At which order in the interaction does each density-matrix bound fail? Dichlorodifluoromethane (CCl₂F₂), (8e, 8o)

The model geometry is C2v, with these bond lengths in Å: each C–F 1.33; each C–Cl 1.77. Angles: F1–C–F2 107°, Cl1–C–Cl2 111°. H is the Coulomb Hamiltonian of 8 electrons in the 8 active orbitals of a ¹A₁ CASSCF/cc-pVDZ solution, with 25 inner orbitals (10 a₁, 3 a₂, 5 b₁, 7 b₂) kept full. The orbitals listed are the canonical Hartree–Fock orbitals of this H. This finite model is defined by its integrals in double precision, and its lower bounds say nothing about the continuum.

Orbitals (C2v labels; main atomic weights):
1 (a₁): σ(C–F); F 2p 54%, C 2s 34%
2 (b₁): σ(C–F); F 2p 72%, C 2p 26%
3 (a₁): σ(C–Cl); Cl 3p 45%, C 2p 30%
4 (b₂): σ(C–Cl); Cl 3p 62%, C 2p 36%
5 (a₁): σ*(C–Cl); Cl 3p 43%, C 2s 32%
6 (b₂): σ*(C–Cl); C 2p 48%, Cl 3p 33%
7 (a₁): σ*(C–F); C 2p 37%, F 2p 25%, C 2s 18%, non-valence 11%
8 (b₁): σ*(C–F); C 2p 55%, F 2p 22%, non-valence 13%

The determinant Φ with occupations |22220000⟩ lies at −1155.7381 hartree. E is H's lowest singlet eigenvalue, in millihartree (mEh) from there, and −E will be called the correlation energy. Now let F be Φ's Fock operator and H(λ) = F + λ(H − F), with integrals again in double precision. E(λ) is its lowest singlet eigenvalue minus ⟨Φ|H(λ)|Φ⟩. How do the lower bounds on E(λ)/λ² depend on λ?

Energy bounds are rounded outwards (lower ones down, upper ones up). The gaps and percentages that follow come from the printed numbers.

⟨H⟩ is linear in the one- and two-electron density matrices (the moments), so its minimum under conditions that every state obeys is a lower bound, here certified in interval arithmetic. The minimizing moments are called the optimum. With annihilators a, occupations n = a†a and their total N, ⟨B†B⟩ ≥ 0 for any linear combination B of monomials aa (D), a†a† (Q) or a†a (G). For aaa (T1) or a†aa (T2), the three-electron terms cancel in ⟨B†B + BB†⟩ ≥ 0. The moments are spin-invariant, and obey the sum rules ⟨X(N − 8)⟩ = ⟨XS_z⟩ = 0 for X = 1 or a†a.

The orbital energies are −1118, −904, −752, −663, 258, 357, 646, 660 mEh. As λ → 0, E/λ² tends to the MP2 energy. In it, moving electrons i,j → a,b gives −c(x² + y² − xy)/Δ, with the repulsion integrals x = (i,a|j,b) and y = (i,b|j,a), the rise Δ in orbital energies, and c = 1, 2 or 4 orderings of the indices. The largest terms are:
3,4 → 5,6: (3,5|4,6) = −86 and (3,6|4,5) = −40, so −4×(86² + 40² − 86×40)/2030 = −10.9
1,2 → 7,8: (1,7|2,8) = −96 and (1,8|2,7) = −72, so −4×(96² + 72² − 96×72)/3328 = −9.0
4,4 → 6,6: (4,6|4,6) = 112, so −112²/2040 = −6.1
2,2 → 8,8: (2,8|2,8) = 135, so −135²/3128 = −5.8
2,3 → 7,8: (2,7|3,8) = 49 and (2,8|3,7) = 69, so −4×(49² + 69² − 49×69)/2962 = −5.1
3,3 → 5,5: (3,5|3,5) = 97, so −97²/2020 = −4.7
2,4 → 6,8: (2,6|4,8) = 8 and (2,8|4,6) = 51, so −4×(8² + 51² − 8×51)/2584 = −3.5
From unrounded integrals, all terms add up to −77.68 (uncertified).

Bounds on E/λ², from above by the numerically exact full-CI state Ψ, with each gap as a share of that correlation energy. Pauli caps each spin orbital at one electron, and – was not solved.
λ | weight of Φ | upper | D+Pauli | DQ | DG | DQG | DQG+T1 | DQG+T1+T2
1/32 | 0.99997 | −78.167 | −48130 (61473%) | −397 (408%) | −88.04 (13%) | −85.76 (9.7%) | −79.332 (1.5%) | –
1/16 | 0.99988 | −78.663 | −24313 (30808%) | −398 (406%) | −88.62 (13%) | −86.32 (9.7%) | −79.827 (1.5%) | –
1/8 | 0.9995 | −79.6900 | −12400 (15460%) | −398 (399%) | −89.82 (13%) | −87.51 (9.8%) | −80.856 (1.5%) | −79.6909 (0.0011%)
1/4 | 0.9979 | −81.8975 | −6437 (7760%) | −401 (390%) | −92.39 (13%) | −90.06 (10%) | −83.081 (1.4%) | −81.9022 (0.0057%)
1/2 | 0.9905 | −87.0163 | −3460 (3876%) | −410 (371%) | −98.35 (13%) | −96.08 (10%) | −88.357 (1.5%) | −87.0472 (0.036%)
1 | 0.948 | −101.114 | −2084 (1961%) | −458 (353%) | −114.80 (14%) | −112.85 (12%) | −103.66 (2.5%) | −101.359 (0.24%)
2 | 0.487 | −165.20 | −1594 (865%) | −1057 (540%) | −189.0 (14%) | −185.3 (12%) | −176.15 (6.6%) | −168.57 (2.0%)
−1/2 | 0.9936 | −71.3345 | −5867 (8125%) | −401 (462%) | −80.15 (12%) | −78.20 (9.6%) | −72.720 (1.9%) | −71.3452 (0.015%)
−1 | 0.976 | −67.1614 | −3379 (4931%) | −443 (560%) | −75.50 (12%) | −73.74 (9.8%) | −69.077 (2.9%) | −67.2245 (0.094%)
seconds at λ = 1 | – | – | 0.09 | 0.1 | 0.2 | 0.2 | 0.5 | 2.7

If a gap in E goes as λᵖ, then doubling λ multiplies the gap in E/λ² by 2ᵖ⁻².
conditions | λ | p
D+Pauli | 1/32 to 1/16 | 2 + log₂(24234.337/48051.833) = 1.0
DQ | 1/32 to 1/16 | 2 + log₂(319.337/318.833) = 2.0
DG | 1/32 to 1/16 | 2 + log₂(9.957/9.873) = 2.0
DQG | 1/32 to 1/16 | 2 + log₂(7.657/7.593) = 2.0
DQG+T1 | 1/32 to 1/16 | 2 + log₂(1.164/1.165) = 2.0
DQG+T1+T2 | 1/4 to 1/2 | 2 + log₂(0.0309/0.0047) = 4.7
To judge by these couplings: D+Pauli fails already at first order; DQ, DG, DQG and DQG+T1 get the second-order (MP2) term wrong; DQG+T1+T2 has an error that falls much faster than λ².

An eigenvalue is the least value of a condition's mean square over B with coefficients of norm 1. These are uncertified, like the moments below (– if above −10⁻⁵).
λ | 1/8 | 1/4 | 1/2 | 1 | 2 | −1/2 | −1
G at the DQ optimum | −0.025 | −0.095 | −0.34 | −1.2 | −3.0 | −0.30 | −0.89
T1 at the DQG optimum | −0.00009 | −0.00039 | −0.0017 | −0.0086 | −0.065 | −0.0011 | −0.0032
T2 at the DQG optimum | −0.00016 | −0.00067 | −0.0030 | −0.015 | −0.096 | −0.0017 | −0.0048

At λ = 1/4, the DQ optimum violates G, for example on orbitals 7, 8 [σ*(C–F)]. Take B₁ = a†₇↑a₈↓ and B₂ = a†₈↑a₇↓.
rounded mean of | Ψ | DQ
B₁†B₁ = (1−n₇↑)n₈↓ = n₈↓ − n₇↑n₈↓ | 0.0003 | −0.0009
B₂†B₂ = n₇↓(1−n₈↑) = n₇↓ − n₇↓n₈↑ | 0.0003 | −0.0009
B₁†B₂ = a†₈↓a₇↑a†₈↑a₇↓ = −a†₈↑a†₈↓a₇↓a₇↑ | −0.0002 | −0.0024
The last column's −0.0009 for B₁ is already impossible, and the cross term makes it worse. For B = B₁ + B₂, ⟨B†B⟩ = −0.0009 − 0.0009 − 2×0.0024 = −0.0066, against 0.0002 in Ψ.

At λ = 1/4, the DQG optimum violates T1, for example on orbitals 4 [σ(C–Cl)] and 5, 6 [σ*(C–Cl)]. Take B₁ = a₆↑a₅↓a₅↑ and B₂ = a₆↑a₄↓a₄↑ (braces are anticommutators).
rounded mean of | Ψ | DQG
{B₁†, B₁} = n₅↑n₅↓n₆↑ + (1−n₅↑)(1−n₅↓)(1−n₆↑) = 1 − n₅↑ − n₅↓ − n₆↑ + n₅↑n₅↓ + n₅↑n₆↑ + n₅↓n₆↑ | 0.99869 | 0.99903
{B₂†, B₂} = n₄↑n₄↓n₆↑ + (1−n₄↑)(1−n₄↓)(1−n₆↑) | 0.00011 | 0.00000
{B₁†, B₂} = [n₆↑ + (1−n₆↑)]a†₅↑a†₅↓a₄↓a₄↑ = a†₅↑a†₅↓a₄↓a₄↑ | −0.00875 | −0.01105
In the last column B₂ has a mean square of about zero, which by Cauchy–Schwarz leaves no room for such a cross term. For B = B₁ + 56B₂, ⟨B†B + BB†⟩ = 0.99903 + 3136×0.00000 − 112×0.01105 = −0.23857, against 0.36365 in Ψ.

At λ = 1/4, the DQG optimum violates T2, for example on orbitals 4 [σ(C–Cl)] and 5, 6 [σ*(C–Cl)]. Take B₁ = a†₄↓a₆↑a₅↑ and B₂ = a†₅↓a₆↑a₄↑.
rounded mean of | Ψ | DQG
{B₁†, B₁} = (1−n₄↓)n₅↑n₆↑ + n₄↓(1−n₅↑)(1−n₆↑) = n₄↓ − n₄↓n₅↑ − n₄↓n₆↑ + n₅↑n₆↑ | 0.99871 | 0.99907
{B₂†, B₂} = n₄↑(1−n₅↓)n₆↑ + (1−n₄↑)n₅↓(1−n₆↑) | 0.00011 | 0.00002
{B₁†, B₂} = −[n₆↑ + (1−n₆↑)]a†₅↑a†₅↓a₄↓a₄↑ = −a†₅↑a†₅↓a₄↓a₄↑ | 0.00875 | 0.01105
In the last column the cross term's size exceeds the Cauchy–Schwarz limit √(0.99907×0.00002) = 0.00447. For B = B₁ − 58B₂, ⟨B†B + BB†⟩ = 0.99907 + 3364×0.00002 − 116×0.01105 = −0.21545, against 0.35375 in Ψ.

At λ = 2, the DQ optimum violates G, for example on orbitals 2 [σ(C–F)] and 8 [σ*(C–F)]. For B = a†₂↑a₈↑, B†B = (1−n₂↑)n₈↑ = n₈↑ − n₂↑n₈↑ has the mean 0.080 in Ψ, but −1.000 in that optimum.

At λ = −1, the DG optimum violates Q, for example on orbitals 2 [σ(C–F)], 4 [σ(C–Cl)] and 6 [σ*(C–Cl)]. Take B₁ = a†₆↑a†₆↓, B₂ = a†₄↑a†₄↓ and B₃ = a†₂↑a†₂↓.
rounded mean of | Ψ | DG
B₁†B₁ = (1−n₆↑)(1−n₆↓) = 1 − n₆↑ − n₆↓ + n₆↑n₆↓ | 0.9889 | 0.9892
B₂†B₂ = (1−n₄↑)(1−n₄↓) = 1 − n₄↑ − n₄↓ + n₄↑n₄↓ | 0.0030 | 0.0034
B₃†B₃ = (1−n₂↑)(1−n₂↓) = 1 − n₂↑ − n₂↓ + n₂↑n₂↓ | 0.0022 | 0.0031
B₁†B₂ = a₆↓a₆↑a†₄↑a†₄↓ = a†₄↑a†₄↓a₆↓a₆↑ | 0.0484 | 0.0540
B₁†B₃ = a₆↓a₆↑a†₂↑a†₂↓ = a†₂↑a†₂↓a₆↓a₆↑ | 0.0037 | 0.0145
B₂†B₃ = a₄↓a₄↑a†₂↑a†₂↓ = a†₂↑a†₂↓a₄↓a₄↑ | 0.0006 | −0.0021
For B = B₁ − 11B₂ − 7B₃, the last column gives ⟨B†B⟩ = 0.9892 + 121×0.0034 + 49×0.0031 − 22×0.0540 − 14×0.0145 − 154×0.0021 = −0.1619, against 0.4355 in Ψ.

The DQ gap is 26 times the DG gap with repulsion (λ = 1), and 45 times it with attraction (λ = −1).